Replacing the long-range repulsion in a C₁₂H₈ non-Kekulé diradical with two squares and one hexagon by a short-range lower bound

The molecule is C₁₂H₈, with the SMILES [CH2]C1=C2C([CH2])=C3C=CC3=CC2=C1. Its 12 carbons, numbered in that order, have one π orbital each, and the 14 bonds are 1–2–3–4–5, 6–7–…–12, 2–12, 3–11, 4–6 and 6–9. The Hamiltonian is H = −t Σ hᵢⱼ + U Σ nᵢ↑nᵢ↓ + Σ Vᵢⱼ(nᵢ − 1)(nⱼ − 1), where hᵢⱼ = Σσ (c†ᵢσ cⱼσ + h.c.) hops along a bond. Here t = 2.4 eV and U = 11.26 eV. The geometry is idealized as flat, with bonds of 1.4 Å, regular rings and radial bonds from the rings. The last sum has each pair of atoms once. At r Å apart, Vᵢⱼ is Ohno's form U/√(1 + (Ur/14.4)²) rounded to 0.01 eV, which at the shortest distances gives 7.59 eV at 1.40 Å, 6.11 eV at 1.98 Å and 5.25 eV at 2.425 Å.

E₀ is the lowest energy of this finite Pariser–Parr–Pople model with 12 π electrons. How much of the repulsion can a short-range model keep, while staying below it as an operator?

Bounds are rounded outwards (lower ones down, upper ones up), and the uniform repulsion W is rounded down. Errors come from the printed numbers.

Up to one-body terms the repulsion is ½Σᵢⱼ Vᵢⱼnᵢnⱼ, with Vᵢᵢ = U. Some of its rows are:
atom 1: 11.26, 7.59, 4.99, 3.76, 3.62, 2.84, 2.24, 2.12, 2.61, 2.93, 3.98, 4.99
atom 2: 7.59, 11.26, 7.59, 4.81, 4.01, 3.57, 2.68, 2.59, 3.37, 4.01, 6.11, 7.59
atom 3: 4.99, 7.59, 11.26, 7.59, 5.25, 5.25, 3.57, 3.37, 4.68, 5.25, 7.59, 6.11
atom 4: 3.76, 4.81, 7.59, 11.26, 7.59, 7.59, 4.81, 4.01, 5.25, 4.68, 5.25, 4.01
atom 5: 3.62, 4.01, 5.25, 7.59, 11.26, 5.25, 4.01, 3.16, 3.67, 3.28, 3.67, 3.16
atom 6: 2.84, 3.57, 5.25, 7.59, 5.25, 11.26, 7.59, 6.11, 7.59, 5.25, 4.68, 3.37

Put xᵢ = nᵢ − 1, so that Σxᵢ = 0; all eigenvalues below are on such neutral vectors. If V − W is positive semidefinite on them, dropping ½x·(V − W)x can only lower the energy. This is Onsager's argument, and it leaves the repulsion W and a one-body potential. The simpler model's ground state, tried in the full H, also gives an upper bound. A uniform on-site W can be as large as V's least eigenvalue, 1.530 eV, whose charge pattern is (0.07, −0.28, 0.43, −0.42, 0.10, 0.39, −0.19, 0.15, −0.33, 0.25, −0.36, 0.19). With W = 1.52 eV, the dropped term's mean in H's numerical ground state is spread over V's eigenvectors as follows.

eigenvalue v | ⟨x²⟩ along it | ½(v − 1.52)⟨x²⟩
1.530 | 0.6630 | 0.003
1.959 | 0.5422 | 0.119
2.335 | 0.5697 | 0.232
2.863 | 0.5179 | 0.348
3.847 | 0.4282 | 0.498
4.395 | 0.3685 | 0.530
5.293 | 0.2974 | 0.561
6.224 | 0.2589 | 0.609
9.844 | 0.1586 | 0.660
12.319 | 0.1261 | 0.681
20.025 | 0.0707 | 0.654

A small semidefinite program then chooses, for each of three ranges, a W that is positive semidefinite on neutral vectors and makes that mean nearly least, and V − W ⪰ 0 is checked exactly after rounding. The longest-ranged W is not shown. The table has each entry where some W isn't 0.

atom or pair | V | W on-site | W up to one bond
1 | 11.26 | 5.31 | 5.94
2 | 11.26 | 0.51 | 3.42
3 | 11.26 | 2.29 | 3.94
4 | 11.26 | 0.66 | 4.23
5 | 11.26 | 4.72 | 5.74
6 | 11.26 | 1.59 | 3.81
7 | 11.26 | 1.75 | 4.67
8 | 11.26 | 3.28 | 4.94
9 | 11.26 | 0.15 | 3.10
10 | 11.26 | 3.62 | 4.47
11 | 11.26 | 0.13 | 4.27
12 | 11.26 | 4.00 | 3.90
1–2 | 7.59 | 0 | 1.64
2–3 | 7.59 | 0 | 0.90
2–12 | 7.59 | 0 | 0.67
3–4 | 7.59 | 0 | 1.20
3–11 | 7.59 | 0 | 1.06
4–5 | 7.59 | 0 | 1.75
4–6 | 7.59 | 0 | 1.25
6–7 | 7.59 | 0 | 1.05
6–9 | 7.59 | 0 | 0.82
7–8 | 7.59 | 0 | 1.61
8–9 | 7.59 | 0 | 0.93
9–10 | 7.59 | 0 | 0.97
10–11 | 7.59 | 0 | 1.67
11–12 | 7.59 | 0 | 1.19

Each interacting model's energy is certified by Barta's inequality in Lieb's cone of spin-reflection-positive states, in about 7.0 s. The best determinant found, with Sᶻ = 1, gives −24.414 eV, which is 1.292 eV above the last row's upper bound. Errors are measured from that bound, as shares of this correlation energy.

W | largest eigenvalue of V − W | dropped term's mean in H's state | Σ⟨nᵢ↑nᵢ↓⟩ in the simpler model | E₀ ≥ | E₀ ≤ | lower bound's error
none (Hartree) | 20.03 | 7.936 | degenerate | −35.689 | – | 773%
uniform on-site | 18.51 | 4.895 | 2.52 | −31.649 | −24.263 | 460%
on-site | 17.91 | 3.745 | 2.34 | −30.163 | −24.705 | 345%
up to one bond | 13.60 | 1.685 | 2.18 | −27.591 | −25.443 | 146%
up to two bonds | 5.28 | 0.695 | 2.07 | −26.442 | −25.660 | 57%
all of V | 0.00 | 0.000 | 2.00 | −25.707 | −25.706 | –

Cutting V off in the fluctuations x, while keeping the one-body potential, isn't safe. Taking U alone or U and the bonds' Vᵢⱼ as W leaves least eigenvalues of −9.73 and −10.79 eV in V − W, and gives energies of about −15.401 and −42.930 eV, the first of which is above E₀.